Moment hierarchy for the transverse-field Ising ferromagnet on a bond-depleted body-centred cubic lattice, J = (−1, −0.5, −1), h = 3.5

Spins 1/2 with Pauli matrices X, Y, Z sit on an infinite body-centred cubic lattice with 1/4 of its bonds removed. Its 3D cell has four sites (A, B1, B2, C), and B1(−1,0,0) is B1 shifted by (−1,0,0) cells. Each cell's twelve bonds form three symmetry classes:
class 1, J₁ = −1: A–B1(−1,0,0), A–B1(−1,1,0), A–B2(1,0,0), A–B2(1,0,−1) (making sheets)
class 2, J₂ = −0.5: A–B1, A–B1(0,1,0), A–B2, A–B2(0,0,−1) (making sheets)
class 3, J₃ = −1: B1–C, B1–C(0,0,−1), B2–C, B2–C(0,1,0) (making sheets)
H = Σ J ZᵢZⱼ − h Σ Xᵢ counts each bond once, with h = 3.5. Bound the ground-state energy per site, e.

Bounds and proved ranges are rounded outwards (lower ends down, upper ends up). Gaps and percentages come from the printed numbers.

Let z₁, z₂, z₃ be the means of ⟨ZZ⟩ over each class and x(A), x(B), x(C) those of ⟨X⟩ over each letter's sites. Then e = −z₁ − 0.5 z₂ − z₃ − 0.875 x(A) − 1.75 x(B) − 0.875 x(C). Squares give a first bound. Products are symmetrized, so that anticommuting strings cancel, and a string outside H is bounded by ±1.
Call A site 0 and B1(−1,0,0), B2(1,0,0), B1(−1,1,0), B2(1,0,−1), B1, B2, B1(0,1,0), B2(0,0,−1) sites 1 to 8, with T₁ = Z₀Z₁+Z₀Z₂+Z₀Z₃+Z₀Z₄, T₂ = Z₀Z₅+Z₀Z₆+Z₀Z₇+Z₀Z₈ and T₃ = X₀. For V = −1.23 + 0.12 T₁ + 0.06 T₂ + T₃,
  0 ≤ V² = 1.5129 − 0.2952 T₁ − 0.1476 T₂ − 2.46 T₃ + 0.0144 T₁² + 0.0144 T₁T₂ + 0.24 T₁T₃ + 0.0036 T₂² + 0.12 T₂T₃ + T₃².
On average T₁ = 4z₁, T₂ = 4z₂, T₃ = x(A), T₁² ≤ 16, T₁T₂ ≤ 16, T₁T₃ = 0, T₂² ≤ 16, T₂T₃ = 0 and T₃² = 1, so −1.1808 z₁ − 0.5904 z₂ − 2.46 x(A) ≥ −3.0313.
Call B1 site 0 and A(1,0,0), A(1,−1,0), A, A(0,−1,0), C, C(0,0,−1) sites 1 to 6, with T₁ = Z₀Z₁+Z₀Z₂, T₂ = Z₀Z₃+Z₀Z₄, T₃ = Z₀Z₅+Z₀Z₆ and T₄ = X₀. For V = −1.23 + 0.17 T₁ + 0.08 T₂ + 0.11 T₃ + T₄,
  0 ≤ V² = 1.5129 − 0.4182 T₁ − 0.1968 T₂ − 0.2706 T₃ − 2.46 T₄ + 0.0289 T₁² + 0.0272 T₁T₂ + 0.0374 T₁T₃ + 0.34 T₁T₄ + 0.0064 T₂² + 0.0176 T₂T₃ + 0.16 T₂T₄ + 0.0121 T₃² + 0.22 T₃T₄ + T₄².
On average T₁ = 2z₁, T₂ = 2z₂, T₃ = 2z₃, T₄ = x(B), T₁² ≤ 4, T₁T₂ ≤ 4, T₁T₃ ≤ 4, T₁T₄ = 0, T₂² ≤ 4, T₂T₃ ≤ 4, T₂T₄ = 0, T₃² ≤ 4, T₃T₄ = 0 and T₄² = 1, so −0.8364 z₁ − 0.3936 z₂ − 0.5412 z₃ − 2.46 x(B) ≥ −3.0313.
Call C site 0 and B1, B2, B1(0,0,1), B2(0,−1,0) sites 1 to 4, with T₁ = Z₀Z₁+Z₀Z₂+Z₀Z₃+Z₀Z₄ and T₂ = X₀. For V = −1.23 + 0.18 T₁ + T₂,
  0 ≤ V² = 1.5129 − 0.4428 T₁ − 2.46 T₂ + 0.0324 T₁² + 0.36 T₁T₂ + T₂².
On average T₁ = 4z₃, T₂ = x(C), T₁² ≤ 16, T₁T₂ = 0 and T₂² = 1, so −1.7712 z₃ − 2.46 x(C) ≥ −3.0313.
Multiplying by 0.3557, 0.6934 and 0.3527 and adding gives e ≥ −4.24928 + R, with the remainder R = −0.00003 z₁ − 0.01708 z₂ − 0.00003 z₃ + 0.00003 x(A) − 0.04424 x(B) − 0.00736 x(C) (rounded away from zero). Since z₁ ≤ 1, z₂ ≤ 1, z₃ ≤ 1, x(A) ≥ −1, x(B) ≤ 1 and x(C) ≤ 1, R ≥ −0.06877. So e ≥ −4.3181.

Any state bounds e from above. These repeat a unit along the given cell vectors, perhaps with commuting or disjoint gates on top, so that interval arithmetic can evaluate them on the infinite lattice.
optimized unit | repeated by | e ≤
four unentangled spins | (1,0,0) (0,1,0) (0,0,1) | −3.7376
four spins with 12 commuting gates exp(−iθSᶻSᶻ), one a bond, in local axes | (1,0,0) (0,1,0) (0,0,1) | −3.7707
one 16-site cluster | (1,1,−1) (1,0,1) (1,−1,−1) | −3.7561
one 16-site cluster joined by four 4-site gates | (1,1,−1) (1,0,1) (1,−1,−1) | −3.7673

The matrix ⟨P†Q⟩ over any list of operators is positive semidefinite in every state. A ground state averaged over symmetries keeps its energy, so entries can be equated under translations and 8 point operations, and many vanish or coincide by spin symmetries and time reversal. Optimizing over the remaining entries, or moments, is a semidefinite program, whose dual certificate is verified in interval arithmetic. Lists are centred on A, B1 and C, with 1 included, and reach is the sum of an operator's sites' distances from the centre, in bonds. For example, with A, B1(−1,0,0), B1, B2(1,0,0) as sites 0 to 3, the matrix's real part includes
P \ Q | Z₀ | Z₁ | Z₂ | Z₃ | iY₀
Z₀ | 1 | z₁ | z₂ | z₁ | x(A)
Z₁ | z₁ | 1 | ⟨Z₁Z₂⟩ | ⟨Z₁Z₃⟩ | 0
Z₂ | z₂ | ⟨Z₁Z₂⟩ | 1 | ⟨Z₂Z₃⟩ | 0
Z₃ | z₁ | ⟨Z₁Z₃⟩ | ⟨Z₂Z₃⟩ | 1 | 0
iY₀ | x(A) | 0 | 0 | 0 | 1

rung | operators added (how many at each centre) | moments | e ≥ | relative gap to −3.7707 | seconds
1 | X, Y, Z to reach 1 (27+21+15); H's own bond strings to reach 1 (8+6+4) | 74 | −3.9044 | 3.5% | <0.1
2 | X, Y, Z to reach 2 (105+87+63); H's own bond strings to reach 3 (48+40+24) | 623 | −3.8199 | 1.3% | 0.3
3 | other Pauli strings on bonds to reach 1 (64+48+32) | 1264 | −3.7979 | 0.72% | 1
4 | X, Y, Z to reach 3 (273+243+207); H's own bond strings to reach 5 (168+138+116) | 3982 | −3.7874 | 0.44% | 26

Starting from rung 3's −3.7979, each group of operators is either dropped or extended by one shell, and the extensions' gains were used to choose rung 4:
operators | e ≥ if dropped | next reach (how many) | moments | e ≥ if extended
X, Y, Z | −3.8713 | 3 (273+243+207) | 2595 | −3.7875
H's own bond strings | −3.7980 | 5 (168+138+116) | 2555 | −3.7978
other Pauli strings on bonds | −3.8199 | not run | – | –
Dropping X, Y, Z costs most, 0.0734 or 270% of that rung's gap. Of the extensions that were run, that of X, Y, Z gains most, 0.0104 or 38% of that rung's gap.

Rung 4 raises the −4.3181 worked out above to −3.7874, with a separate certificate that isn't printed. So −3.7874 ≤ e ≤ −3.7707, which is 0.0331 to 0.0498 below the unentangled state's −3.7376. Quantum Monte Carlo on 1152 sites at temperature 1/10 gives an uncertified −3.7747 ± 0.0011. Minimizing and maximizing a mean under rung 3 and e ≤ −3.7707 bounds it too.
symmetry-averaged mean | rung 4, uncertified | best trial state | proved range
z₁ | 0.506 | 0.514 | 0.318 to 0.654
z₂ | 0.488 | 0.499 | 0.279 to 0.645
z₃ | 0.428 | 0.430 | not run
x(A) | 0.687 | 0.674 | not run
x(B) | 0.745 | 0.735 | not run
x(C) | 0.807 | 0.803 | 0.658 to 0.926
ZZ on A–C (2 steps) | 0.414 | not run | 0.190 to 0.596
ZZ on A–A(1,0,0) (2 steps) | 0.523 | not run | 0.230 to 0.738
ZZ on A–B1(1,0,0) (3 steps) | 0.468 | not run | 0.226 to 0.653
ZZ on A–B1(0,0,1) (3 steps) | 0.466 | not run | not run
ZZ on A–A(2,0,0) (4 steps) | 0.516 | not run | not run

At other values of h, rung 3 and a state with commuting gates, its repeating unit and angles chosen afresh for each row, give these bounds, beside some of the rung's uncertified means:
h | e ≥ | e ≤ | relative gap | x(A) | x(B) | x(C) | ZZ on A–C
0.5 | −2.5256 | −2.5255 | 0.0040% | 0.08 | 0.10 | 0.12 | 0.99
1.5 | −2.7326 | −2.7304 | 0.081% | 0.27 | 0.31 | 0.37 | 0.90
2.5 | −3.1556 | −3.1436 | 0.38% | 0.47 | 0.53 | 0.61 | 0.70
4.5 | −4.6505 | −4.6209 | 0.64% | 0.92 | 0.93 | 0.95 | 0.10
5.5 | −5.6105 | −5.5999 | 0.19% | 0.97 | 0.97 | 0.98 | 0.03
7.5 | −7.5773 | −7.5740 | 0.044% | 0.99 | 0.99 | 0.99 | 0.01